Raising a lower bound a few operators at a time: the π electrons of the radical [CH2]C(=C)O with its C2–C3 bond stretched to 1.55 Å

The radical C₃H₅O (SMILES [CH2]C(=C)O, with its heavy atoms numbered from the left), with its C2–C3 bond stretched from 1.38 to 1.55 Å. Bond lengths in Å: C1–C2 1.38. We keep 5 electrons in 4 atom-centred combinations of ROHF/cc-pVDZ orbitals of the doublet, and freeze the other 26. They are 1 = p(C1), 2 = p(C2), 3 = p(C3), 4 = p(O).

Let a_p and b_p remove an up and a down electron from orbital p, and E_pq = a_p†a_q + b_p†b_q. Then H = Σ h_pq E_pq + ½ Σ (pq|rs) (E_pq E_rs − δ_qr E_ps) is defined by these rounded integrals, with h_pq = h_qp and (pq|rs) = (qp|rs) = (rs|pq). Any others are set to zero. That can drop small repulsion integrals, apart from their mean field, which we add to h. With that and the rounding, this H is only a model of the active space. Energies are in millihartree.
h11 = −1314, h22 = −1649, h33 = −1261, h44 = −1993, h12 = −122, h13 = 7, h14 = 5, h23 = −91, h24 = −116, h34 = 7
(11|11) = 579, (11|22) = 330, (11|33) = 193, (11|44) = 215, (22|22) = 641, (22|33) = 296, (22|44) = 339, (33|33) = 560, (33|44) = 199, (44|44) = 786
(12|12) = 7, (23|23) = 4, (24|24) = 4
(11|12) = −9, (11|13) = 6, (11|14) = 6, (11|23) = −5, (11|24) = −4, (22|12) = −14, (22|13) = 2, (22|23) = −9, (22|24) = −5, (33|12) = −4, (33|13) = 4, (33|23) = −3, (33|24) = −3, (33|34) = 3, (44|12) = −6, (44|14) = 5, (44|23) = −4, (44|24) = −5, (44|34) = 2

E₀ is the lowest energy of this finite-basis H for N↑ = 3 up and N↓ = 2 down electrons. Write u_p = a_p†a_p and d_p = b_p†b_p for the occupations. ⟨H⟩ is linear in the moments, the expectation values of normal-ordered products, which make up the reduced density matrices (RDMs). As H is real, we can take the state to be real, so that a product and its adjoint have the same moment. Minimizing ⟨H⟩ over all values of the moments that meet a chosen set of necessary conditions is a semidefinite program, and gives a lower bound (the variational 2-RDM method, or bootstrap).

The N-representability conditions that we impose are:
- Sum rules: ⟨(N↑ − 3)X⟩ = ⟨(N↓ − 2)X⟩ = 0, where X is 1, a_p†a_q or b_p†b_q.
- Box bounds: a product of occupations has a moment between 0 and 1, and any other moment is within ±0.5.
- ⟨A†A⟩ ≥ 0 for each single operator A that is a product of one or two creators or annihilators.
- The square O†O has ⟨O†O⟩ ≥ 0 for every real combination O of the operators in a chosen basis, so that their moment matrix ⟨A†B⟩ is positive semidefinite. It has a block for each way of changing N↑ and N↓: a†a (with b†b and 1), a†b, b†a, aa, ba, bb, a†a†, a†b†, b†b†, a, b, a† and b†. Complete blocks give the P (pair), Q (hole pair) and G (particle–hole) conditions.

This H is small enough to diagonalize, so we do that first. To make a trial state, we take the main kets of the exact lowest state, and optimize and round their amplitudes. This trial state, which we don't normalize, gives an upper bound. In its kets, pq creates the singlet pair a_p†b_q† + a_q†b_p†, pp creates a_p†b_p†, and a lone p creates a_p†.
ψ = 100|12 44 3⟩ + 88|11 44 3⟩ + 68|22 44 3⟩ − 51|33 44 1⟩ − 43|23 44 1⟩ − 42|22 44 1⟩ − 39|14 22 3⟩ + 28|11 44 2⟩ + 27|11 24 3⟩ − 24|33 44 2⟩ − 15|24 33 1⟩ − 12|13 22 4⟩ − 7|11 22 4⟩ + 6|22 33 4⟩ + 4|11 22 3⟩ − 3|22 33 1⟩
Its energy is U ≈ −5371.649, and its correlation energy, counted from the determinant of its most occupied natural orbitals, is 35. The orbitals hold 1.09, 0.97, 1.02 and 1.92 electrons. By the gap we mean U minus the lower bound, and by a gain or loss a rise or fall of the lower bound. We also solve with complete blocks beforehand, and use that bound and E₀ to judge our progress and decide when to stop.

We start with these operators in the basis:
Complete blocks: aa, ba, bb
The bound is then −5600.4.

At each step we look for single operators or small groups that would rule out the current minimizer, and shortlist them, mainly by cheap estimates that use ψ. We try each candidate by solving again, and keep the one that raises the bound most per operator. Those that we show or work through are picked afterwards: the winner, and a sample that favours large gains and violations. Choices are made before rounding, and ties or very near ties are broken arbitrarily. Gains, losses and computed bounds follow from the rounded gaps, so a very small gain or loss shows as zero. Moments, matrix entries, weights and other diagnostics are each rounded from unrounded values, so they can disagree in the last digits, or show as zero when small. Numbers are computed in floating point unless they are called proved. Proved bounds are rounded outwards, and the windows between them come from the printed numbers, as do percentages. By the minimizer we mean the optimal moments, taken near their analytic centre if they aren't unique.

In tables, O combines the new operators, and perhaps some already in the basis, so that its square has a negative average at the minimizer.

Steps 1 to 6, showing only what we keep:
step | gap | add | O | ⟨O†O⟩ | in ψ | gain
1 | 228.8 | a2†, a4† | a4† + 0.7 a2† | −0.48 | 0.10 | 63.0
2 | 165.8 | a2†b3†, a3†b3† | a3†b3† + 0.6 a2†b3† | −0.38 | 0.048 | 51.0
3 | 114.8 | a1† | a1† + 0.8 a2† | −0.24 | 0.062 | 20.8
4 | 94.0 | a1†b1, a1†b2 | a1†b2 − 0.6 a1†b1 | −0.16 | 0.020 | 12.3
5 | 81.7 | a2†b2†, a2†b4† | a2†b2† + a2†b4† | −0.62 | 0.092 | 13.6
6 | 68.1 | a1†b2† | a2†b4† − 0.7 a1†b2† | −0.38 | 0.034 | 12.4

The dual solution is a certificate: it writes ⟨H⟩ as the bound plus nonnegative terms, such as weighted squares. A term's slack is its value in ψ, so the slacks add up to the gap and show where the bound, or ψ, falls short. In a tight certificate, an operator's square can therefore have a large weight only if the operator nearly annihilates ψ. A certificate's split into squares isn't unique, so squares that we quote in different places can come from different splits. If a square averages to −v at the minimizer, forcing it up to zero should raise the bound by about kv²/2, where k is its stiffness. A new operator often gains more than that, since it allows other squares too. One extra solve gives the stiffness of every square: 1/k = gᵀ(∇²Φ)⁻¹g, where g is the gradient of that average with respect to the independent moments, and Φ = −μ Σ log det is the interior-point solver's barrier, summed over the blocks and scalar inequalities, at the central path's point with μ = gap/200.

Step 7. The gap is 55.7. We try 33 candidates, and show 11.
Terms with most slack, taking at most one from each block: the square of b2a2 + 0.51 b1a1 − 0.45 b2a1 − 0.26 b4a2 + … with weight 127 has 9; the square of a1† + 0.98 a2† + 0.45 a4† with weight 82 has 6; the square of a1†b1† with weight 56 has 5.
(a) The minimizer has ⟨d4a1†a4⟩ = −0.5 (−0.10 in ψ; coefficient 10 in ⟨H⟩, counting every term with this moment), ⟨u1⟩ = 0.66, ⟨u4⟩ = 0.95, ⟨u1d4⟩ = 0.64, ⟨u4d4⟩ = 0.85 and ⟨a1†a4⟩ = −0.13. For O = b4†a1 − 0.9 b4†a4,
⟨O†O⟩ = [⟨u1⟩ − ⟨u1d4⟩] + 0.81[⟨u4⟩ − ⟨u4d4⟩] − 1.8[⟨a1†a4⟩ − ⟨d4a1†a4⟩] = 0.02 + 0.08 − 0.67 = −0.57, against 0.054 in ψ.
Adding b4†a1 and b4†a4 would give the enlarged matrix the lowest eigenvalue −0.31, whose eigenvector's square has stiffness 90, which suggests a gain of 4.3. They gain 2.2.
(b) The minimizer has ⟨a1†b4†b2a2⟩ = 0.29 (0.05 in ψ; coefficient 0 in ⟨H⟩), ⟨u2⟩ = 0.51, ⟨d2⟩ = 0.54, ⟨d4⟩ = 0.91 and ⟨u2d2⟩ = 0.16. For O = a1†b4† − 0.9 a2†b2†,
⟨O†O⟩ = [1 − ⟨u1⟩ − ⟨d4⟩ + ⟨u1d4⟩] + 0.81[1 − ⟨u2⟩ − ⟨d2⟩ + ⟨u2d2⟩] − 1.8⟨a1†b4†b2a2⟩ = 0.07 + 0.09 − 0.52 = −0.36, against 0.079 in ψ.
Adding a1†b4† would give eigenvalue −0.30 and stiffness 50, so we expect 2.3. It gains 3.0.
(c) The minimizer has ⟨u1d1⟩ = 0.11 (0.18 in ψ) and ⟨d1⟩ = 0.45 (0.38 in ψ). For A = a1†b1† and B = a1†b2†,
⟨A†A⟩ = 1 − ⟨u1⟩ − ⟨d1⟩ + ⟨u1d1⟩ = 0
⟨A†B⟩ = −⟨b1†b2⟩ + ⟨u1b1†b2⟩ = −0.15, ⟨B†B⟩ = 1 − ⟨u1⟩ − ⟨d2⟩ + ⟨u1d2⟩ = 0.27
So O = A + 0.5B has ⟨O†O⟩ = −0.083, against 0.020 in ψ.
Adding a1†b1† would give eigenvalue −0.11 and stiffness 1000, so we expect 6.1. It gains 12.3.
Gains from other candidates: a2†b2 → 11.6; a4†b1 → 1.3; a3†b1†, a3†b2† and a4†b1† → 10.3; a3†b4† → 1.2; a4†b1† → 4.4; a4†b2† → 7.0; a4†b4† → 3.4; a3† → 2.0.
We keep a1†b1†, which puts a pair into p(C1). To see why a1†b1† and a2†b2† go together, note that a1†b1†|22 44 3⟩ = a2†b2†|11 44 3⟩. These kets have amplitudes 68 and 88 in ψ, so they cancel in a1†b1† − 0.77 a2†b2†. Its square averages to 0.039 in ψ, against 0.10 for a1†b1† alone. The new certificate has a1†b1† in the square of a1†b1† − 0.42 a2†b2† + 0.29 a3†b3† + 0.21 a1†b2† + …, with weight 156, and its cross terms with a1†b1† supply −64 of the coefficient −244 of ⟨b1†b2⟩ in ⟨H⟩.

Step 8. The gap is 43.4. We try 31 candidates, and show 9.
Slack in each block or other part of the certificate, leaving out any that rounds to zero: box bounds 3.5, single operators 3.2, a†b 3.7, aa 1.1, ba 23.5, bb 1.3, a†b† 3.1, a† 4.0.
The off-diagonal moments that lower the minimizer's energy most, relative to ψ, are ⟨b2†b4⟩ = 0.18 (0.12 in ψ; coefficient −232 in ⟨H⟩), ⟨a2†a3⟩ = 0.25 (0.20 in ψ; coefficient −182 in ⟨H⟩), ⟨a1†a2⟩ = 0.394 (0.375 in ψ; coefficient −244 in ⟨H⟩) and ⟨d4a1†a4⟩ = −0.5 (−0.10 in ψ; coefficient 10 in ⟨H⟩).
The minimizer has ⟨a1†b4†b2a2⟩ = 0.27 (0.05 in ψ; coefficient 0 in ⟨H⟩), ⟨d2⟩ = 0.53, ⟨d4⟩ = 0.93, ⟨u1d2⟩ = 0.48 and ⟨u2d4⟩ = 0.45. For O = a1†b2 + 0.5 a2†b4,
⟨O†O⟩ = [⟨d2⟩ − ⟨u1d2⟩] + 0.25[⟨d4⟩ − ⟨u2d4⟩] − ⟨a1†b4†b2a2⟩ = 0.050 + 0.120 − 0.270 = −0.100, against 0.19 in ψ.
Adding a2†b4 would give eigenvalue −0.081 and stiffness 470, so we expect 1.5. It gains 3.0.
Other candidates:
add | lowest eigenvector of the enlarged matrix | eigenvalue −v | eigenvector's square in ψ | k | kv²/2 | gain
a1†b4, a3†b4, a4†b4 | 0.6 a4†b4 − 0.6 a3†b4 − 0.5 a1†b4 − 0.3 a1†b2 + … | −1.0 | 0.10 | 23 | 12 | 6.9
a2†b2 | 0.9 a1†b2 + 0.4 a2†b2 − 0.08 a1†b1 | −0.055 | 0.0041 | 8800 | 13 | 11.9
a3†b1 | 0.8 a3†b1 − 0.5 a1†b2 − 0.3 a1†b1 | −0.19 | 0.031 | 200 | 3.6 | 3.6
a1†b3† | 0.6 a1†b3† + 0.6 a3†b3† + 0.5 a2†b3† + 0.2 a1†b1† + … | −0.12 | 0.018 | 160 | 1.2 | 2.8
a2†b1† | 0.7 a1†b1† + 0.6 a2†b1† + 0.3 a2†b2† − 0.1 a2†b4† + … | −0.16 | 0.004 | 290 | 3.7 | 17.5
a4†b1† | 0.7 a4†b1† − 0.4 a1†b2† − 0.3 a1†b1† − 0.3 a2†b2† + … | −0.30 | 0.003 | 62 | 2.8 | 3.2
a4†b2† | 0.7 a4†b2† + 0.6 a2†b4† − 0.3 a1†b2† − 0.2 a1†b1† + … | −0.48 | 0.003 | 43 | 5.0 | 4.6
a4†b4† | 0.7 a4†b4† + 0.5 a2†b2† + 0.4 a2†b4† + 0.3 a1†b2† + … | −0.47 | 0.004 | 20 | 2.2 | 4.3
We keep a2†b1†, which puts a pair into p(C1) and p(C2). The operator a2†b1† + 1.5 a1†b1† puts an electron into the bonding combination of p(C2) and p(C1), φ2 + 1.5φ1 (where φ_p is orbital p), which already holds 0.97 up electrons. So its square averages to only 0.035 in ψ, against 0.42 for a2†b1† alone. The new certificate has a2†b1† in the square of a2†b1† + 0.96 a1†b1† + 0.63 a2†b2† − 0.22 a1†b2† + …, with weight 95, and its cross terms with a2†b1† supply −181 of the coefficient −244 of ⟨a1†a2⟩ in ⟨H⟩.

Step 9. The gap is 25.92. We try 29 candidates, and show 8.
Slack by part: box bounds 2.4, single operators 0.8, a†b 1.4, aa 2.8, ba 16.8, bb 0.4, a†b† 1.1, a† 0.2.
Terms with most slack: the square of b2a2 − 0.51 b1a2 + 0.45 b1a1 − 0.42 b4a2 + … with weight 35 has 5; the square of a3a1 − 0.98 a2a1 + 0.85 a4a1 + 0.5 a3a2 + … with weight 1.9 has 2.1; 5.1(0.5 + ⟨d4a1†a4⟩) has 2.0.
(a) The minimizer has ⟨a1†b4†b2a4⟩ = −0.18 (−0.01 in ψ; coefficient 0 in ⟨H⟩), ⟨d2⟩ = 0.51, ⟨d4⟩ = 0.95, ⟨u1d2⟩ = 0.42 and ⟨u4d4⟩ = 0.90. For O = a4†b4 − 0.9 a1†b2,
⟨O†O⟩ = [⟨d4⟩ − ⟨u4d4⟩] + 0.81[⟨d2⟩ − ⟨u1d2⟩] + 1.8⟨a1†b4†b2a4⟩ = 0.05 + 0.07 − 0.32 = −0.20, against 0.10 in ψ.
Adding a4†b4 would give eigenvalue −0.19 and stiffness 50, so we expect 0.90. It gains 1.16.
(b) The minimizer has ⟨a2†b4†b2a4⟩ = −0.36 (0.02 in ψ; coefficient 8 in ⟨H⟩), ⟨u2⟩ = 0.47, ⟨u4⟩ = 0.95, ⟨u2d4⟩ = 0.44 and ⟨u4d2⟩ = 0.46. For O = a2†b4† + a4†b2†,
⟨O†O⟩ = [1 − ⟨u2⟩ − ⟨d4⟩ + ⟨u2d4⟩] + [1 − ⟨u4⟩ − ⟨d2⟩ + ⟨u4d2⟩] + 2⟨a2†b4†b2a4⟩ = 0.02 + 0.00 − 0.72 = −0.70, against 0.070 in ψ.
Adding a4†b2† would give eigenvalue −0.49 and stiffness 120, so we expect 14. It gains 7.16.
(c) The minimizer has ⟨a1†b2†b1a4⟩ = 0.24 (−0.07 in ψ; coefficient 0 in ⟨H⟩) and ⟨d1a1†a4⟩ = 0.15 (−0.05 in ψ; coefficient 12 in ⟨H⟩). For A = a4†b1†, B = a1†b1† and C = a1†b2†,
⟨A†A⟩ = 1 − ⟨u4⟩ − ⟨d1⟩ + ⟨u4d1⟩ = 0.05
⟨A†B⟩ = −⟨a1†a4⟩ + ⟨d1a1†a4⟩ = 0.27, ⟨B†B⟩ = 1 − ⟨u1⟩ − ⟨d1⟩ + ⟨u1d1⟩ = 0.09
⟨A†C⟩ = ⟨a1†b2†b1a4⟩ = 0.24, ⟨B†C⟩ = −⟨b1†b2⟩ + ⟨u1b1†b2⟩ = −0.14, ⟨C†C⟩ = 1 − ⟨u1⟩ − ⟨d2⟩ + ⟨u1d2⟩ = 0.24
So O = A − 0.8B − 0.6C has ⟨O†O⟩ = −0.66, against 0.040 in ψ.
Adding a4†b1† would give eigenvalue −0.44 and stiffness 67, so we expect 6.5. It gains 6.38.
Gains from other candidates: a1†b3† → 2.89; a3†b1† → 5.65; a3†b2† → 6.83; a4†b4† → 3.44; a3† → 3.23.
We keep a4†b2†, which puts a pair into p(C2) and p(O). The operator a4†b2† − 0.4 a1†b2† puts an electron into the combination of orbitals φ4 − 0.4φ1, which already holds 0.99 up electrons. So its square averages to only 0.0036 in ψ, against 0.017 for a4†b2† alone. The new certificate has a4†b2† in the square of a4†b2† + 0.57 a2†b2† − 0.44 a3†b3† − 0.41 a1†b2† + 0.12 a2†b4† + …, with weight 28, and its cross terms with a4†b2† supply 6.7 of the coefficient 8 of ⟨a2†b4†b2a4⟩ in ⟨H⟩.

Step 10. The gap is 18.76. We try 30 candidates, and show 12.
Slack by part: box bounds 1.6, single operators 0.3, a†b 0.4, aa 1.0, ba 13.8, bb 0.7, a†b† 0.8, a† 0.2.
Terms with most slack: the square of b2a2 − 0.93 b1a2 + 0.66 b1a1 − 0.29 b4a2 + … with weight 72 has 4.3.
(a) The minimizer has ⟨a2†b4†b2a3⟩ = 0.35 (0.03 in ψ; coefficient 0 in ⟨H⟩), ⟨u2⟩ = 0.47, ⟨u3⟩ = 0.90, ⟨d2⟩ = 0.51, ⟨d4⟩ = 0.95, ⟨u2d4⟩ = 0.44 and ⟨u3d2⟩ = 0.47. For O = a2†b4† − 0.9 a3†b2†,
⟨O†O⟩ = [1 − ⟨u2⟩ − ⟨d4⟩ + ⟨u2d4⟩] + 0.81[1 − ⟨u3⟩ − ⟨d2⟩ + ⟨u3d2⟩] − 1.8⟨a2†b4†b2a3⟩ = 0.02 + 0.05 − 0.63 = −0.56, against 0.010 in ψ.
Adding a3†b2† would give eigenvalue −0.49 and stiffness 44, so we expect 5.3. It gains 5.31.
(b) The minimizer has ⟨a1†b2†b4a3⟩ = 0.36 (−0.02 in ψ; coefficient 0 in ⟨H⟩) and ⟨a2†b2†b4a3⟩ = 0.27 (0.02 in ψ; coefficient 0 in ⟨H⟩). For A = a3†b4†, B = a1†b2† and C = a2†b2†,
⟨A†A⟩ = 1 − ⟨u3⟩ − ⟨d4⟩ + ⟨u3d4⟩ = 0.03
⟨A†B⟩ = ⟨a1†b2†b4a3⟩ = 0.36, ⟨B†B⟩ = 1 − ⟨u1⟩ − ⟨d2⟩ + ⟨u1d2⟩ = 0.25
⟨A†C⟩ = ⟨a2†b2†b4a3⟩ = 0.27, ⟨B†C⟩ = −⟨a1†a2⟩ + ⟨d2a1†a2⟩ = −0.19, ⟨C†C⟩ = 1 − ⟨u2⟩ − ⟨d2⟩ + ⟨u2d2⟩ = 0.16
So O = A − 0.7B − 0.7C has ⟨O†O⟩ = −0.84, against 0.005 in ψ.
Adding a3†b4† would give eigenvalue −0.56 and stiffness 16, so we expect 2.5. It gains 2.63.
(c) The minimizer has ⟨a2†b1†b4a4⟩ = −0.47 (−0.01 in ψ; coefficient 0 in ⟨H⟩), ⟨a2†b2†b4a4⟩ = −0.34 (0.01 in ψ; coefficient 8 in ⟨H⟩), ⟨u4⟩ = 0.95, ⟨u4d1⟩ = 0.40, ⟨u4d2⟩ = 0.49 and ⟨u4b1†b2⟩ = 0.36. For O = b4†a2 − 0.7 b1†a4 − 0.6 b2†a4,
⟨O†O⟩ = [⟨u2⟩ − ⟨u2d4⟩] + 0.49[⟨u4⟩ − ⟨u4d1⟩] + 0.36[⟨u4⟩ − ⟨u4d2⟩] + 1.4⟨a2†b1†b4a4⟩ + 1.2⟨a2†b2†b4a4⟩ − 0.84⟨u4b1†b2⟩ = 0.03 + 0.27 + 0.17 − 0.66 − 0.41 − 0.30 = −0.90, against 0.14 in ψ.
Adding b1†a4, b2†a4 and b4†a2 would give eigenvalue −0.49 and stiffness 37, so we expect 4.4. They gain 2.52.
Gains from other candidates: a1†a4, a2†a4 and b4†b1 → 2.73; a1†a4, a2†a4 and b4†b2 → 2.75; a1†b4, a2†b4 and a4†b2 → 3.83; a2†b4 → 1.11; a3†b2 → 0.37; a3†b4 → 0.60; a4†b3 → 0.15; a1†b3† → 1.57; a4†b4† → 3.99.
We keep a3†b2†, which puts a pair into p(C2) and p(C3). The operator a3†b2† + 0.4 a2†b2† puts an electron into the bonding combination of p(C3) and p(C2), φ3 + 0.4φ2, which already holds 0.99 up electrons. So its square averages to only 0.010 in ψ, against 0.048 for a3†b2† alone. The new certificate has a3†b2† in the square of a3†b2† + 0.32 a2†b2† + 0.29 a3†b3† − 0.11 a4†b2† + …, with weight 67, and its cross terms with a3†b2† supply −43 of the coefficient −182 of ⟨a2†a3⟩ in ⟨H⟩.

Step 11. The gap is 13.45. We try 28 candidates, and show 9.
Slack by part: single operators 0.4, aa 0.6, ba 10.3, bb 0.3, a†b† 1.7, a† 0.2.
Terms with most slack: the square of b2a2 − 0.39 b1a2 − 0.34 b3a2 + 0.26 b1a1 + … with weight 61 has 3.6; the square of a1†b2† + 0.98 a2†b2† + 0.4 a1†b1† + 0.28 a2†b4† + … with weight 66 has 0.9.
(a) The minimizer has ⟨a3†b2†b4a4⟩ = −0.41 (0.00 in ψ; coefficient 0 in ⟨H⟩), ⟨a2†b2†b4a4⟩ = −0.31 (0.01 in ψ; coefficient 8 in ⟨H⟩), ⟨d2⟩ = 0.52, ⟨d4⟩ = 0.96, ⟨u2d4⟩ = 0.44, ⟨u3d4⟩ = 0.86, ⟨u4d2⟩ = 0.50 and ⟨d4a2†a3⟩ = 0.25. For O = a4†b2 − 0.9 a3†b4 − 0.5 a2†b4,
⟨O†O⟩ = [⟨d2⟩ − ⟨u4d2⟩] + 0.81[⟨d4⟩ − ⟨u3d4⟩] + 0.25[⟨d4⟩ − ⟨u2d4⟩] + 1.8⟨a3†b2†b4a4⟩ + ⟨a2†b2†b4a4⟩ − 0.9⟨d4a2†a3⟩ = 0.02 + 0.08 + 0.13 − 0.74 − 0.31 − 0.23 = −1.05, against 0.06 in ψ.
Adding a2†b4, a3†b4 and a4†b2 would give eigenvalue −0.56 and stiffness 19, so we expect 3.0. They gain 2.75, and separately they gain 0.54, 0.08 and 0.36.
(b) The minimizer has ⟨a1†b4†b1a4⟩ = 0.167 (0.02 in ψ; coefficient 0 in ⟨H⟩), ⟨d1⟩ = 0.38, ⟨u1d1⟩ = 0.17 and ⟨u4d4⟩ = 0.91. For O = a4†b4 + 0.6 a1†b1,
⟨O†O⟩ = [⟨d4⟩ − ⟨u4d4⟩] + 0.36[⟨d1⟩ − ⟨u1d1⟩] − 1.2⟨a1†b4†b1a4⟩ = 0.050 + 0.076 − 0.200 = −0.074, against 0.093 in ψ.
Adding a4†b4 would give eigenvalue −0.055 and stiffness 17, so we expect 0.03. It gains 0.05.
(c) The minimizer has ⟨u3⟩ = 0.89, ⟨u4⟩ = 0.95 and ⟨u3d2⟩ = 0.48. For O = a4†b4† + 0.9 a3†b2†,
⟨O†O⟩ = [1 − ⟨u4⟩ − ⟨d4⟩ + ⟨u4d4⟩] + 0.81[1 − ⟨u3⟩ − ⟨d2⟩ + ⟨u3d2⟩] + 1.8⟨a3†b2†b4a4⟩ = 0.00 + 0.06 − 0.74 = −0.68, against 0.031 in ψ.
Adding a4†b4† would give eigenvalue −0.83 and stiffness 33, so we expect 11. It gains 3.34.
Gains from other candidates: a3†b4 → 0.08; b2†a4, b4†a1 and b4†a3 → 2.45; b2†a4 and b4†a2 → 1.55; a1†b4† → 0.87; a3†b1† → 0.65; a3†b4† → 0.82.
We keep a4†b4†, which puts a pair into p(O). Since a4†b4† puts an electron into the nearly full p(O), it nearly annihilates ψ, and its square averages to only 0.0005 there.

Step 12. The gap is 10.11. We try 27 candidates, and show 10.
(a) The minimizer has ⟨u4b1†b4⟩ = −0.21 (−0.11 in ψ; coefficient 10 in ⟨H⟩). For A = a4†b4† and B = a4†b1†,
⟨A†A⟩ = 1 − ⟨u4⟩ − ⟨d4⟩ + ⟨u4d4⟩ = 0.00
⟨A†B⟩ = −⟨b1†b4⟩ + ⟨u4b1†b4⟩ = −0.10, ⟨B†B⟩ = 1 − ⟨u4⟩ − ⟨d1⟩ + ⟨u4d1⟩ = 0.02
So O = A + 0.9B has ⟨O†O⟩ = −0.16, against 0.032 in ψ.
Adding a4†b1† would give eigenvalue −0.14 and stiffness 53, so we expect 0.52. It gains 1.08.
(b) The minimizer has ⟨u2d1⟩ = 0.254 (0.225 in ψ), ⟨d1a1†a2⟩ = 0.181 (0.174 in ψ; coefficient −18 in ⟨H⟩), ⟨d1⟩ = 0.383 and ⟨u1d1⟩ = 0.175. For O = a2†b1 + 0.8 a1†b1,
⟨O†O⟩ = [⟨d1⟩ − ⟨u2d1⟩] + 0.64[⟨d1⟩ − ⟨u1d1⟩] − 1.6⟨d1a1†a2⟩ = 0.129 + 0.133 − 0.290 = −0.028, against 0.0017 in ψ.
Adding a2†b1 would give eigenvalue −0.017 and stiffness 5600, so we expect 0.81. It gains 0.51.
(c) The minimizer has ⟨a1†b2†b3a4⟩ = 0.12 (−0.02 in ψ; coefficient 0 in ⟨H⟩) and ⟨a3†b2†b3a4⟩ = −0.10 (−0.03 in ψ; coefficient 0 in ⟨H⟩). For A = a4†b3†, B = a3†b2† and C = a1†b2†,
⟨A†A⟩ = 1 − ⟨u4⟩ − ⟨d3⟩ + ⟨u4d3⟩ = 0.05
⟨A†B⟩ = ⟨a3†b2†b3a4⟩ = −0.10, ⟨B†B⟩ = 1 − ⟨u3⟩ − ⟨d2⟩ + ⟨u3d2⟩ = 0.07
⟨A†C⟩ = ⟨a1†b2†b3a4⟩ = 0.12, ⟨B†C⟩ = −⟨a1†a3⟩ + ⟨d2a1†a3⟩ = 0.09, ⟨C†C⟩ = 1 − ⟨u1⟩ − ⟨d2⟩ + ⟨u1d2⟩ = 0.22
So O = A + 0.9B − 0.6C has ⟨O†O⟩ = −0.24, against 0.040 in ψ.
Adding a4†b3† would give eigenvalue −0.19 and stiffness 33, so we expect 0.60. It gains 0.52.
Gains from other candidates: a1†a4 and a2†a4 → 0.16; a2†b4 → 0.21; b4†a1 and b4†a4 → 0.27; a1†a2† and a2†a3† → 0.19; a1†a4† and a2†a4† → 0.27; a1†b4† → 1.35; a3†b4† → 0.96.
We keep a1†b4†, which puts a pair into p(C1) and p(O). Note that a1†b4†|14 22 3⟩ = a1†b2†|12 44 3⟩ and a1†b4†|13 22 4⟩ = −a1†b2†|12 44 3⟩. In ψ, |14 22 3⟩, |13 22 4⟩ and |12 44 3⟩ have amplitudes −39, −12 and 100, so they cancel in a1†b4† + 0.27 a1†b2†. Its square averages to less than 0.00001 in ψ, against 0.014 for a1†b4† alone. The new certificate has a1†b4† in the square of a1†b4† + 0.36 a4†b4† − 0.2 a3†b3† + 0.15 a1†b2† − 0.11 a2†b4† + …, with weight 18, and its cross terms with a1†b4† supply −4.0 of the coefficient −12 of ⟨d4a1†a2⟩ in ⟨H⟩.

Step 13. The gap is 8.76. We try 25 candidates, and show 9.
Terms with most slack: the square of b2a2 − 0.78 b1a2 + 0.67 b1a1 − 0.31 b2a1 + … with weight 72 has 2.1; the square of a1†b2† + 0.87 a2†b2† + 0.52 a4†b4† + 0.37 a1†b1† + … with weight 63 has 0.8.
(a) The minimizer has ⟨u4b1†b4⟩ = −0.20 (−0.11 in ψ; coefficient 10 in ⟨H⟩). For A = a4†b4† and B = a4†b1†,
⟨A†A⟩ = 1 − ⟨u4⟩ − ⟨d4⟩ + ⟨u4d4⟩ = 0.00
⟨A†B⟩ = −⟨b1†b4⟩ + ⟨u4b1†b4⟩ = −0.09, ⟨B†B⟩ = 1 − ⟨u4⟩ − ⟨d1⟩ + ⟨u4d1⟩ = 0.02
So O = A + 0.9B has ⟨O†O⟩ = −0.15, against 0.032 in ψ.
Adding a4†b1† would give eigenvalue −0.16 and stiffness 50, so we expect 0.64. It gains 1.43.
(b) The minimizer has ⟨d4a3†a4⟩ = −0.27 (−0.06 in ψ; coefficient 4 in ⟨H⟩), ⟨u3⟩ = 0.90, ⟨u4⟩ = 0.95, ⟨d4⟩ = 0.96, ⟨u3d4⟩ = 0.86, ⟨u4d4⟩ = 0.91 and ⟨a3†a4⟩ = −0.09. For O = a3†b4† + a4†b4†,
⟨O†O⟩ = [1 − ⟨u3⟩ − ⟨d4⟩ + ⟨u3d4⟩] + [1 − ⟨u4⟩ − ⟨d4⟩ + ⟨u4d4⟩] + 2[⟨d4a3†a4⟩ − ⟨a3†a4⟩] = 0.00 + 0.00 − 0.36 = −0.36, against 0.006 in ψ.
Adding a3†b4† would give eigenvalue −0.35 and stiffness 16, so we expect 1.0. It gains 2.09.
(c) The minimizer has ⟨u4d1⟩ = 0.36, ⟨u4b1†b4⟩ = −0.20 and ⟨a3†b1†b4a4⟩ = 0.03. For O = b4†a4 − 0.9 b4†a3 − 0.3 b1†a4,
⟨O†O⟩ = [⟨u4⟩ − ⟨u4d4⟩] + 0.81[⟨u3⟩ − ⟨u3d4⟩] + 0.09[⟨u4⟩ − ⟨u4d1⟩] − 1.8[⟨a3†a4⟩ − ⟨d4a3†a4⟩] + 0.6⟨u4b1†b4⟩ − 0.54⟨a3†b1†b4a4⟩ = 0.04 + 0.03 + 0.05 − 0.32 − 0.12 − 0.02 = −0.34, against 0.049 in ψ.
Adding b1†a4, b4†a3 and b4†a4 would give eigenvalue −0.17 and stiffness 69, so we expect 1.0. They gain 0.71.
Gains from other candidates: a3†b1 and a4†b1 → 1.15; a4†b3 → 0.09; a1†a3† and a2†a3† → 0.28; a1†a4† and a2†a4† → 0.28; a3†b1† → 1.14; a4†b3† → 0.37.
We keep a3†b4†, which puts a pair into p(C3) and p(O). Note that a3†b4†|13 22 4⟩ = −a3†b2†|23 44 1⟩. These kets have amplitudes −12 and −43 in ψ, so they cancel in a3†b4† + 0.28 a3†b2†. Its square averages to 0.000013 in ψ, against 0.0035 for a3†b4† alone. The new certificate has a3†b4† in the square of a3†b4† + 0.48 a3†b2† + 0.1 a1†b4† − 0.09 a2†b4† + …, with weight 112, and its cross terms with a3†b4† supply −107 of the coefficient −232 of ⟨b2†b4⟩ in ⟨H⟩.

Step 14. The gap is 6.67. We try 24 candidates.
Off the diagonal, the energy is lowered most by ⟨b2†b4⟩ = 0.134 (0.125 in ψ; coefficient −232 in ⟨H⟩), ⟨b2†b3⟩ = 0.216 (0.206 in ψ; coefficient −182 in ⟨H⟩), ⟨a2†a4⟩ = 0.168 (0.162 in ψ; coefficient −232 in ⟨H⟩) and ⟨u4b1†b4⟩ = −0.24 (−0.11 in ψ; coefficient 10 in ⟨H⟩).
As a check, we then solve for each operator not yet in block a†b, with these gains: a1†b3 → 0.00; a1†b4 → 0.40; a2†b1 → 0.48; a2†b2 → 0.23; a2†b3 → 0.19; a2†b4 → 0.23; a3†b1 → 0.41; a3†b2 → 0.00; a3†b3 → 0.01; a3†b4 → 0.00; a4†b1 → 0.00; a4†b2 → 0.00; a4†b3 → 0.01; a4†b4 → 0.01.
And for each not yet in block a†b†: a1†b3† → 1.19; a3†b1† → 1.51; a4†b1† → 1.93; a4†b3† → 0.67.
And for each not yet in block a†: a3† → 0.07.
The best of these is also the best of our candidates. We keep a4†b1†, which puts a pair into p(C1) and p(O).

Step 15. The gap is 4.74. We try 22 candidates, and show 8.
Slack by part: aa 0.56, ba 2.97, bb 0.27, a†b† 0.81, a† 0.13.
Terms with most slack: the square of b3a3 − 0.97 b3a2 − 0.65 b1a1 + 0.57 b1a2 + … with weight 30 has 1.0; the square of a4†b4† + a2†b2† + 0.65 a2†b4† + 0.5 a1†b1† + … with weight 96 has 0.6.
(a) The minimizer has ⟨a2†b4†b1a3⟩ = 0.05 (−0.02 in ψ; coefficient 0 in ⟨H⟩). For A = a2†b4†, B = a3†b1† and C = a2†b1†,
⟨A†A⟩ = 1 − ⟨u2⟩ − ⟨d4⟩ + ⟨u2d4⟩ = 0.02
⟨A†B⟩ = ⟨a2†b4†b1a3⟩ = 0.051, ⟨B†B⟩ = 1 − ⟨u3⟩ − ⟨d1⟩ + ⟨u3d1⟩ = 0.08
⟨A†C⟩ = −⟨b1†b4⟩ + ⟨u2b1†b4⟩ = 0.08, ⟨B†C⟩ = −⟨a2†a3⟩ + ⟨d1a2†a3⟩ = −0.16, ⟨C†C⟩ = 1 − ⟨u2⟩ − ⟨d1⟩ + ⟨u2d1⟩ = 0.42
So O = A − 0.9B − 0.5C has ⟨O†O⟩ = −0.13, against 0.008 in ψ.
Adding a3†b1† would give eigenvalue −0.10 and stiffness 52, so we expect 0.26. It gains 1.56.
(b) The minimizer has ⟨u4a1†a2⟩ = 0.461 (0.38 in ψ; coefficient −12 in ⟨H⟩), ⟨u4⟩ = 0.951, ⟨u1u4⟩ = 0.66 and ⟨u2u4⟩ = 0.39. For O = a1†a4 + 0.8 a2†a4,
⟨O†O⟩ = [⟨u4⟩ − ⟨u1u4⟩] + 0.64[⟨u4⟩ − ⟨u2u4⟩] − 1.6⟨u4a1†a2⟩ = 0.291 + 0.359 − 0.738 = −0.088, against 0.062 in ψ.
Adding a1†a4 and a2†a4 would give eigenvalue −0.055 and stiffness 180, so we expect 0.27. They gain 0.14.
Gains from other candidates: a2†b1 and a3†b3 → 1.06; a1†a2†, a1†a4† and a2†a3† → 0.28; a1†a3† and a2†a3† → 0.26; a1†a4† and a2†a3† → 0.08; a1†a4† and a3†a4† → 0.23; a4†b3† → 1.23.
We keep a3†b1†, which puts a pair into p(C1) and p(C3). The new certificate has a3†b1† in the square of a3†b4† + 0.93 a1†b1† − 0.91 a2†b2† + 0.52 a3†b1† + …, with weight 45.

Step 16. The gap is 3.18. We try 22 candidates, and show 9.
Slack by part: aa 0.56, ba 1.76, bb 0.07, a†b† 0.65, a† 0.14.
Terms with most slack: the square of b2a2 − 0.61 b3a2 − 0.57 b1a1 + 0.38 b3a3 + … with weight 109 has 0.6; the square of a1†b1† + 0.86 a4†b4† + 0.49 a2†b2† + 0.44 a2†b1† + … with weight 117 has 0.40.
(a) The minimizer has ⟨u4b3†b4⟩ = −0.116 (−0.06 in ψ; coefficient 4 in ⟨H⟩), ⟨u4⟩ = 0.951, ⟨d3⟩ = 0.12, ⟨d4⟩ = 0.960, ⟨u4d3⟩ = 0.11, ⟨u4d4⟩ = 0.911 and ⟨b3†b4⟩ = −0.041. For O = a4†b4† + 0.8 a4†b3†,
⟨O†O⟩ = [1 − ⟨u4⟩ − ⟨d4⟩ + ⟨u4d4⟩] + 0.64[1 − ⟨u4⟩ − ⟨d3⟩ + ⟨u4d3⟩] + 1.6[⟨u4b3†b4⟩ − ⟨b3†b4⟩] = 0.000 + 0.025 − 0.120 = −0.095, against 0.030 in ψ.
Adding a4†b3† would give eigenvalue −0.080 and stiffness 100, so we expect 0.32. It gains 1.01.
(b) For O = a4†b3 − 0.8 a4†b4,
⟨O†O⟩ = [⟨d3⟩ − ⟨u4d3⟩] + 0.64[⟨d4⟩ − ⟨u4d4⟩] − 1.6[⟨b3†b4⟩ − ⟨u4b3†b4⟩] = 0.010 + 0.031 − 0.120 = −0.079, against 0.037 in ψ.
Adding a4†b3 and a4†b4 would give eigenvalue −0.060 and stiffness 170, so we expect 0.31. They gain 0.24, and separately they gain 0.01 and 0.01.
(c) The minimizer has ⟨a1†b3†b4a2⟩ = 0.05 (−0.02 in ψ; coefficient 0 in ⟨H⟩) and ⟨u1b3†b4⟩ = 0.02 (−0.05 in ψ; coefficient 0 in ⟨H⟩). For A = a2†b4†, B = a1†b3†, C = a1†b4† and D = a2†b3†,
⟨A†A⟩ = 1 − ⟨u2⟩ − ⟨d4⟩ + ⟨u2d4⟩ = 0.02
⟨A†B⟩ = ⟨a1†b3†b4a2⟩ = 0.052, ⟨B†B⟩ = 1 − ⟨u1⟩ − ⟨d3⟩ + ⟨u1d3⟩ = 0.27
⟨A†C⟩ = −⟨a1†a2⟩ + ⟨d4a1†a2⟩ = −0.015, ⟨B†C⟩ = −⟨b3†b4⟩ + ⟨u1b3†b4⟩ = 0.059, ⟨C†C⟩ = 1 − ⟨u1⟩ − ⟨d4⟩ + ⟨u1d4⟩ = 0.02
⟨A†D⟩ = −⟨b3†b4⟩ + ⟨u2b3†b4⟩ = 0.04, ⟨B†D⟩ = −⟨a1†a2⟩ + ⟨d3a1†a2⟩ = −0.35, ⟨C†D⟩ = ⟨a1†b4†b3a2⟩ = −0.01, ⟨D†D⟩ = 1 − ⟨u2⟩ − ⟨d3⟩ + ⟨u2d3⟩ = 0.52
So O = A − 0.9B + 0.8C − 0.6D has ⟨O†O⟩ = −0.18, against 0.031 in ψ.
Adding a1†b3† would give eigenvalue −0.092 and stiffness 120, so we expect 0.51. It gains 0.74.
Gains from other candidates: a1†a4 and a2†a4 → 0.13; a3†b3 → 0.04; a1†a2†, a1†a4† and a2†a3† → 0.27; a1†a3† and a2†a4† → 0.07; a1†a4† and a2†a3† → 0.08; a1†a4† and a3†a4† → 0.21.
We keep a4†b3†, which puts a pair into p(C3) and p(O). Note that a4†b3†|14 22 3⟩ = a2†b3†|12 44 3⟩. These kets have amplitudes −39 and 100 in ψ, so they cancel in a4†b3† + 0.39 a2†b3†. Its square averages to 0.0069 in ψ, against 0.041 for a4†b3† alone. The new certificate has a4†b3† in the square of a4†b3† + 0.35 a2†b3† − 0.31 a4†b2† + 0.31 a4†b1† + …, with weight 87, and its cross terms with a4†b3† supply −61 of the coefficient −232 of ⟨a2†a4⟩ in ⟨H⟩.

Step 17. The gap is 2.165. We try 22 candidates, and show 7.
Slack by part: aa 0.56, ba 1.05, bb 0.05, a†b† 0.48, a† 0.03.
Terms with most slack: the square of b1a1 − 0.85 b2a2 − 0.54 b3a3 − 0.49 b2a1 + … with weight 86 has 0.5; the square of a2a1 − 0.44 a3a2 − 0.23 a4a2 − 0.18 a3a1 + … with weight 5.4 has 0.32; the square of a4†b4† + 0.99 a1†b1† + 0.72 a4†b2† + 0.51 a1†b2† + … with weight 102 has 0.30.
Off the diagonal, the energy is lowered most by ⟨b2†b3⟩ = 0.215 (0.206 in ψ; coefficient −182 in ⟨H⟩), ⟨a2†a4⟩ = 0.167 (0.162 in ψ; coefficient −232 in ⟨H⟩) and ⟨u4a1†a2⟩ = 0.46 (0.38 in ψ; coefficient −12 in ⟨H⟩).
add | eigenvector | −v | in ψ | k | kv²/2 | gain
a1†a4, a2†a4 | 0.8 a1†a4 + 0.6 a2†a4 | −0.049 | 0.034 | 240 | 0.29 | 0.120
a4†a1, a4†a3 | 0.7 a4†a1 + 0.7 a4†a3 | −0.034 | 0.046 | 280 | 0.16 | 0.078
a2†b1, a3†b3 | 0.6 a2†b1 + 0.6 a3†b3 + 0.4 a1†b1 − 0.2 a1†b2 | −0.021 | 0.0008 | 1200 | 0.26 | 0.482
a1†a4†, a2†a3† | 0.7 a1†a4† − 0.7 a2†a3† | −0.19 | 0 | 12 | 0.22 | 0.070
a1†a4†, a2†a3†, a3†a4† | 0.7 a1†a4† − 0.6 a2†a3† − 0.4 a3†a4† | −0.22 | 0 | 18 | 0.44 | 0.261
a1†a4†, a3†a4† | 0.7 a1†a4† − 0.7 a3†a4† | −0.084 | 0 | 270 | 1.0 | 0.206
a1†b3† | 0.5 a1†b3† − 0.5 a4†b4† − 0.3 a2†b4† + 0.3 a2†b3† + … | −0.035 | 0.0082 | 140 | 0.086 | 0.700
We keep a1†b3†, which puts a pair into p(C1) and p(C3). The operator a1†b3† + 0.7 a2†b3† puts an electron into the bonding combination of p(C1) and p(C2), φ1 + 0.7φ2, which already holds 0.97 up electrons. So its square averages to only 0.047 in ψ, against 0.28 for a1†b3† alone. The new certificate has a1†b3† in the square of a1†b1† + 0.53 a1†b2† + 0.24 a3†b3† + 0.23 a1†b3† + 0.19 a2†b3† + …, with weight 206, and its cross terms with a1†b3† supply −51 of the coefficient −182 of ⟨b2†b3⟩ in ⟨H⟩.

Step 18. The gap is 1.465. We try 22 candidates, and show 12.
Terms with most slack: the square of a2a1 − 0.43 a3a2 − 0.23 a4a2 − 0.18 a3a1 + … with weight 5.6 has 0.32; the square of b1a1 − 0.56 b2a1 − 0.31 b1a2 − 0.28 b3a3 + … with weight 149 has 0.28; the square of a4†b4† + 0.81 a4†b2† + 0.66 a2†b2† + 0.26 a2†b1† + … with weight 174 has 0.18.
(a) The minimizer has ⟨a1†a4†a3a2⟩ = 0.18 (0.00 in ψ; coefficient 0 in ⟨H⟩). For A = a1†a4†, B = a2†a3† and C = a3†a4†,
⟨A†A⟩ = 1 − ⟨u1⟩ − ⟨u4⟩ + ⟨u1u4⟩ = 0
⟨A†B⟩ = ⟨a1†a4†a3a2⟩ = 0.18, ⟨B†B⟩ = 1 − ⟨u2⟩ − ⟨u3⟩ + ⟨u2u3⟩ = 0
⟨A†C⟩ = −⟨a1†a3⟩ + ⟨u4a1†a3⟩ = 0.08, ⟨B†C⟩ = ⟨a2†a4⟩ − ⟨u3a2†a4⟩ = −0.04, ⟨C†C⟩ = 1 − ⟨u3⟩ − ⟨u4⟩ + ⟨u3u4⟩ = 0
So O = A − 0.9B − 0.5C has ⟨O†O⟩ = −0.44, against 0 in ψ.
Adding a1†a4†, a2†a3† and a3†a4† would give eigenvalue −0.22 and stiffness 24, so we expect 0.58. They gain 0.253.
(b) The minimizer has ⟨a1†b3†b1a3⟩ = −0.075 (−0.084 in ψ; coefficient 0 in ⟨H⟩) and ⟨a2†b3†b1a3⟩ = 0.079 (0.075 in ψ; coefficient 0 in ⟨H⟩). For A = a2†b1, B = a3†b3, C = a1†b1 and D = a2†b3,
⟨A†A⟩ = ⟨d1⟩ − ⟨u2d1⟩ = 0.150
⟨A†B⟩ = −⟨a2†b3†b1a3⟩ = −0.079, ⟨B†B⟩ = ⟨d3⟩ − ⟨u3d3⟩ = 0.039
⟨A†C⟩ = −⟨d1a1†a2⟩ = −0.173, ⟨B†C⟩ = −⟨a1†b3†b1a3⟩ = 0.075, ⟨C†C⟩ = ⟨d1⟩ − ⟨u1d1⟩ = 0.195
⟨A†D⟩ = ⟨b1†b3⟩ − ⟨u2b1†b3⟩ = 0.083, ⟨B†D⟩ = −⟨d3a2†a3⟩ = −0.045, ⟨C†D⟩ = −⟨a1†b3†b1a2⟩ = −0.100, ⟨D†D⟩ = ⟨d3⟩ − ⟨u2d3⟩ = 0.050
So O = A + B + 0.9C + 0.8D has ⟨O†O⟩ = −0.039, against 0.0005 in ψ.
Adding a2†b1, a2†b3 and a3†b3 would give eigenvalue −0.011 and stiffness 3400, so we expect 0.21. They gain 0.420, and separately they gain 0.086, 0.015 and 0.000.
Gains from other candidates: a1†a2 and a3†a2 → 0.115; a1†a4 and a2†a4 → 0.111; a1†b4 and a3†b3 → 0.218; a2†b1 → 0.086; a2†b1 and a3†b3 → 0.191; a1†a2† and a2†a3† → 0.199; a1†a3† and a2†a3† → 0.234; a1†a3† and a2†a4† → 0.064; a1†a4† and a2†a3† → 0.067; a1†a4† and a3†a4† → 0.199.
We keep a2†b1, a2†b3 and a3†b3. Note that a2†b1|11 44 3⟩ = −a1†b1|12 44 3⟩. These kets have amplitudes 88 and 100 in ψ, so they cancel in a2†b1 + 0.88 a1†b1. Its square averages to 0.0002 in ψ, against 0.15 for a2†b1 alone. The new certificate has a2†b1 in the square of a2†b1 + 0.99 a1†b1 + 0.43 a2†b3 − 0.05 a1†b2 + …, with weight 78, and its cross terms with a2†b1 supply 8.3 of the coefficient 14 of ⟨a1†b1†b2a2⟩ in ⟨H⟩.

Step 19. The gap is 1.045. We try 22 candidates, and show 8.
Terms with most slack: the square of a2a1 − 0.43 a3a2 − 0.23 a4a2 − 0.17 a3a1 + … with weight 5.6 has 0.32; the square of a4†b4† + 0.66 a4†b2† − 0.62 a4†b3† + 0.34 a2†b4† + … with weight 182 has 0.10; the square of b2a2 − 0.91 b1a2 − 0.59 b3a2 + 0.26 b1a1 + … with weight 98 has 0.07.
add | eigenvector | −v | in ψ | k | kv²/2 | gain
a1†a2, a3†a2 | 0.9 a3†a2 − 0.5 a1†a2 | −0.041 | 0.028 | 500 | 0.42 | 0.113
a1†a4, a2†a4 | 0.8 a1†a4 + 0.6 a2†a4 | −0.044 | 0.034 | 290 | 0.28 | 0.107
a1†a2†, a1†a4†, a2†a3† | 0.7 a2†a3† − 0.6 a1†a4† − 0.4 a1†a2† | −0.22 | 0 | 32 | 0.77 | 0.247
a1†a2†, a2†a3† | 0.7 a1†a2† − 0.7 a2†a3† | −0.079 | 0 | 370 | 1.2 | 0.194
a1†a3†, a2†a3† | 0.7 a1†a3† + 0.7 a2†a3† | −0.082 | 0 | 260 | 0.87 | 0.233
a1†a4†, a2†a3† | 0.7 a1†a4† − 0.7 a2†a3† | −0.18 | 0 | 18 | 0.29 | 0.066
a1†a4†, a2†a3†, a3†a4† | 0.7 a1†a4† − 0.6 a2†a3† − 0.4 a3†a4† | −0.22 | 0 | 32 | 0.77 | 0.247
a1†a4†, a2†a4† | 0.7 a1†a4† − 0.7 a2†a4† | −0.082 | 0 | 260 | 0.87 | 0.233
We keep a1†a3† and a2†a3†.

Step 20. The gap is 0.812. We try 24 candidates.
Slack by part: a†b 0.02, aa 0.33, ba 0.16, bb 0.03, a†b† 0.27.
As a check, we then solve for each operator not yet in block a†b, with these gains: a1†b3 → 0.018; a1†b4 → 0.026; a2†b2 → 0.012; a2†b4 → 0.008; a3†b1 → 0.025; a3†b2 → 0.004; a3†b4 → 0.001; a4†b1 → 0.018; a4†b2 → 0.008; a4†b3 → 0.000; a4†b4 → 0.008.
And for each not yet in block a†a†: a1†a2† → 0.215; a1†a4† → 0.121; a2†a4† → 0.085; a3†a4† → 0.102.
The best of these is also the best of our candidates. We keep a1†a2†, which puts a pair into p(C1) and p(C2). The new certificate has a1†a2† in the square of a1†a2† − 0.003 a2†a3†, with weight 593, and its cross terms with a1†a2† supply 3.4 of the coefficient 4 of ⟨u2a1†a3⟩ in ⟨H⟩.

Step 21. The gap is 0.597. We try 23 candidates, and show 7.
Terms with most slack: the square of a4†b4† − 0.75 a4†b3† + 0.63 a4†b2† − 0.41 a3†b3† + … with weight 146 has 0.10; the square of a2a1 − 0.48 a4a1 + 0.26 a4a2 − 0.21 a3a1 + … with weight 2.0 has 0.07; the square of b2a2 − 0.89 b1a2 − 0.61 b3a2 − 0.24 b4a2 + … with weight 99 has 0.07.
add | eigenvector | −v | in ψ | k | kv²/2 | gain
u1, a4†a2 | a4†a2 − 0.3 u1 | −0.024 | 0.012 | 1600 | 0.46 | 0.088
a2†a1, a3†a1, a4†a1 | 0.7 a4†a1 + 0.6 a3†a1 + 0.4 a2†a1 | −0.13 | 0.005 | 30 | 0.25 | 0.124
a2†a1, a4†a1 | 0.9 a4†a1 + 0.3 a2†a1 | −0.037 | 0.0047 | 1100 | 0.75 | 0.124
a3†a2, a4†a2 | 0.7 a4†a2 − 0.7 a3†a2 | −0.12 | 0.006 | 24 | 0.17 | 0.069
a1†a4† | 0.7 a1†a4† − 0.6 a1†a3† − 0.3 a1†a2† − 0.07 a2†a3† | −0.14 | 0 | 34 | 0.33 | 0.125
a2†a4† | 0.7 a2†a4† + 0.5 a2†a3† + 0.4 a1†a3† + 0.1 a1†a2† | −0.16 | 0 | 12 | 0.15 | 0.075
a3†a4† | 0.7 a3†a4† − 0.6 a2†a3† − 0.3 a1†a3† + 0.2 a1†a2† | −0.075 | 0 | 33 | 0.093 | 0.125
We keep a1†a4†, which puts a pair into p(C1) and p(O). The new certificate has a1†a4† in the square of a1†a4† − 0.002 a1†a2†, with weight 520, and its cross terms with a1†a4† supply −2.0 of the coefficient −8 of ⟨u1a2†a4⟩ in ⟨H⟩.

Step 22. The gap is 0.472. We try 15 candidates, and show 8.
Slack by part: a†b 0.014, ba 0.157, bb 0.033, a†b† 0.268.
add | eigenvector | −v | in ψ | k | kv²/2 | gain
a1†b3 | 0.7 a1†b3 − 0.5 a3†b3 − 0.4 a2†b3 − 0.1 a1†b1 + … | −0.00061 | 0.000083 | 79000 | 0.015 | 0.020
a1†b4 | 0.7 a3†b3 − 0.6 a1†b2 + 0.2 a2†b3 + 0.2 a1†b4 + … | −0.0012 | 0.00005 | 28000 | 0.020 | 0.029
a1†b4, a4†b1, a4†b2 | 0.5 a3†b3 − 0.5 a1†b2 − 0.4 a4†b2 + 0.4 a4†b1 + … | −0.0023 | 0.00007 | 17000 | 0.045 | 0.090
a1†b4, a4†b2, a4†b3 | 0.6 a1†b2 − 0.5 a3†b3 + 0.5 a4†b2 − 0.3 a4†b3 + … | −0.0020 | 0.00017 | 17000 | 0.034 | 0.066
a2†b2 | 0.6 a2†b3 + 0.6 a3†b3 − 0.3 a1†b1 − 0.2 a2†b2 + … | −0.00027 | 0.00019 | 130000 | 0.005 | 0.013
a3†b1 | 0.8 a3†b1 − 0.5 a1†b1 − 0.3 a2†b1 + 0.04 a2†b3 + … | −0.00045 | 0.000028 | 150000 | 0.015 | 0.028
a2†a4† | 0.7 a2†a4† − 0.7 a1†a2† + 0.1 a1†a3† | −0.0035 | 0 | 3.3 | <0.001 | 0.000
a3†a4† | 0.7 a3†a4† − 0.7 a1†a2† + 0.2 a1†a3† | −0.013 | 0 | 0.89 | <0.001 | 0.000
We keep a1†b4, a4†b1 and a4†b2. The new certificate has a1†b4 in the square of a3†b3 − 0.95 a1†b2 − 0.79 a4†b1 + 0.35 a1†b1 + 0.28 a1†b4 + …, with weight 35, and its cross terms with a1†b4 supply 7.0 of the coefficient 10 of ⟨b1†b4⟩ in ⟨H⟩.

With 31 operators added, the bound is −5372.031 and the gap is 0.382. We stop here, because little is left to gain in this way.

To judge what completing one block would gain, we can add up kv²/2 over the negative eigenvectors that it would have at the last minimizer:
block | lowest eigenvalue | Σ kv²/2 | gain
a†a | −0.010 | 0.001 | 0.229
a†b | −0.0016 | 0.21 | 0.231
b†a | 0 | 0 | 0.000
a†a† | −0.015 | <0.001 | 0.000
b†b† | 0 | 0 | 0.000
Completing every block, which gives all of P, Q and G, would leave a gap of 0.125. Adding the T1 and T2 conditions as well, ⟨O†O + OO†⟩ ≥ 0 for every cubic O, would leave 0.125.

Call an orbital full if it holds over 1.5 electrons in ψ, empty if under 0.5, and otherwise half-full. This is what the bound loses when a whole class of operators is taken out of the basis, leaving aside the constant and any linear operators:
takes electrons from | puts them into | operators | loss
half-full | half-full | 5 | 0.500
full | half-full | 1 | 0.046
half-full | full | 2 | 0.061
half-full, half-full | – | 15 | 13.64
full, half-full | – | 12 | 5.78
full, full | – | 1 | 0.136
– | half-full, half-full | 12 | 104.9
– | full, half-full | 7 | 9.75
– | full, full | 1 | 1.458

A cheaper search takes the candidate with the highest score per operator at each step, without trying the others. Let −v be the lowest eigenvalue that the candidate's block would have at the minimizer, and s the average in ψ of that eigenvector's square. From the same start, each score picks up to 13 operators, and stops sooner if it finds no candidate that fits. These are its picks, and the gap after each:
By the violation v: a2†b2†, a2†b4† and a4†b2† → 170.8; a4†b4† → 142.7; a3†b2† → 126.2; a3†b4† → 116.0; a1†b2† → 89.1; a1†b4† → 79.0; a2†b1† → 76.4; a4†b1† → 59.8; a1†b1† → 29.35; a3†b1† → 18.53; a3†b3† → 8.01.
By the relative violation v/(v + s): a1†a2† and a1†a3† → 215.7; a1†a4† → 190.1; a2†a3† → 161.3; a2†a4† → 127.0; a3†a4† → 124.9; a3†b3† and a4†b3† → 123.7; a3†b4† → 121.1; a1†b4† → 119.7; a4†b4† → 114.5; a3†b2† → 96.8; a4†b2† → 92.5.
By their product v²/(v + s): a2†b2†, a2†b4† and a4†b2† → 170.8; a4†b4† → 142.7; a3†b2† → 126.2; a1†b2† and a3†b4† → 89.1; a1†b4† → 79.0; a4†b1† → 76.0; a1†b1† and a2†b1† → 29.35; a3†b1† → 18.53; a3†b3† → 8.01.
The search above left 18.76 after 13 operators.

The sum-of-squares certificate for the conditions that we chose, rounded to rational numbers and verified in exact arithmetic, proves E₀ ≥ −5372.031. These are some of its main squares:
weight | operator | slack
404 | a3†b3† + 0.24 a2†b3† − 0.07 a2†b2† + 0.06 a1†b1† + … | 0.012
390 | a1†b1† + 0.32 a2†b1† + 0.16 a4†b2† + 0.13 a1†b2† + … | 0.009
121 | b1a1 − 0.59 b2a1 + 0.44 b2a2 − 0.4 b1a2 + … | 0.038
86 | b2a2 − 0.74 b3a2 − 0.69 b1a2 + 0.51 b3a3 + … | 0.049
79 | a1†b1 + 0.92 a2†b1 + 0.53 a3†b3 + 0.47 a2†b3 + … | 0.003
62 | b3a3 + 0.8 b3a1 − 0.56 b2a1 + 0.48 b1a2 + … | 0.041

With the trial state, we have proved −5372.031 ≤ E₀ ≤ −5371.649, a window of 0.382, or 1.1% of ψ's correlation energy. Our earlier diagonalization gave E₀ ≈ −5371.774, so the lower bound is off by 0.257 and the upper by 0.125.